The transverse-field Ising model on a polyhedron of 6 triangles and 2 pentagons, at Γ = 0.5

With Pauli matrices on 8 sites, H = C − Γ Σ Xᵢ and C = Σ J ZᵢZⱼ over 14 bonds:
J = 1 on 1–2, 1–6, 1–7, 2–3, 2–6, 3–4, 3–8, 4–5, 4–8, 5–6, 5–8, 6–7, 6–8, 7–8
Bound the lowest energy E₀.

Bounds are rounded outwards (lower ones down, upper ones up), and the values g(b) are rounded down before they are summed. Errors come from the printed bounds.

C is least, −6, in 16 configurations, such as {1,3,4,6} down, which frustrates 1–6, 3–4, 5–8, 7–8. So −6 − 8×0.5 = −10 ≤ E₀ ≤ −6. Give each site half of its bonds' energy, of size at most ½Σ|J|. Xᵢ anticommutes with that, so E₀ ≥ −6×√(0.5² + 1.5²) − 2×√(0.5² + 2.5²) ≥ −14.586. That ignores frustration. Sharing out only 0.15C, and bounding the rest by C's minimum, E₀ ≥ −0.85×6 − 6×√(0.5² + 0.225²) − 2×√(0.5² + 0.375²) ≥ −9.640.

No off-diagonal element is positive, so E₀ ≥ min Hψ/ψ over configurations, for any ψ > 0 (Barta). Take ψ = r^(C/2) with r = 0.63. If flipping site i raises C by 2bᵢ, then Hψ/ψ = Σ g(bᵢ) with g(b) = −b/2 − 0.5×0.63ᵇ, which is at least −2.55 at b = 5, −1.626 at 3, −0.815 at 1, −0.294 at −1, −0.5 at −3, −2.539 at −5. The worst configuration at each value of C:
C | configurations | down spins of the worst | Hψ/ψ
−6 | 16 | {1,3,4,6} | 2g(3) + 6g(1) ≥ −8.142
−4 | 44 | {1,3,5} | 3g(3) + 2g(1) + 3g(−1) ≥ −7.39
−2 | 50 | {3,6} | g(5) + g(3) + g(1) + 5g(−1) ≥ −6.461
0 | 52 | {1,2,4} | g(3) + 3g(1) + 3g(−1) + g(−3) ≥ −5.453
2 | 48 | {1,3} | 2g(3) + g(1) + 2g(−1) + 3g(−3) ≥ −6.155
4 | 20 | {6} | g(5) + 4g(−1) + 3g(−3) ≥ −5.226
6 | 12 | {1,2} | 2g(1) + 3g(−1) + 2g(−3) + g(−5) ≥ −6.051
8 | 12 | {1} | g(3) + 2g(−1) + 4g(−3) + g(−5) ≥ −6.753
14 | 2 | {} | 6g(−3) + 2g(−5) ≥ −8.078
So Barta's bound is E₀ ≥ −8.142.

The eigenvector certifies −7.44013 ≤ E₀ ≤ −7.44012. It has mean X ≈ 0.60, and weight ≈ 0.62 on the 16 minima of C. Optimized Barta and Rayleigh bounds, with sizes counted after symmetry, and errors from that upper end relative to the 1.44012 that it gains below −6:
  log ψ ∝ C (1 parameter): −8.139 (49%) and −7.368 (5.0%)
  a weight per bond (8 parameters): −7.944 (35%) and −7.399 (2.9%)
  + ZᵢZⱼ at distance 2 (15 parameters): −7.740 (21%) and −7.422 (1.3%)
  + all ZᵢZⱼ (16 parameters): −7.720 (19%) and −7.423 (1.2%)
  + any function of each bᵢ (22 parameters): −7.509 (4.8%) and −7.4371 (0.21%)
Minimizing ⟨H⟩ subject only to ⟨O†O⟩ ≥ 0 needs no enumeration. It gives −8.228 (55%; 52 moments) with O spanned by 1 and single Paulis, −8.128 (48%; 120 moments) with bond ZZ too and −7.672 (16%; 750 moments, 0.3 s) with all bond strings.

The two simple lower bounds at other fields, each retuned, with wC shared out among the sites and the rest bounded by C's minimum:
Γ | w | anticommutation ≥ | r | Barta ≥ | E₀ ≤
0.25 | 0.05 | −7.83 | 0.54 | −6.89 | −6.42
1 | 0.25 | −13.27 | 0.73 | −11.16 | −10.32
3 | 0.8 | −27.80 | 0.869 | −25.58 | −24.98
10 | 1 | −81.29 | 0.9536 | −80.56 | −80.32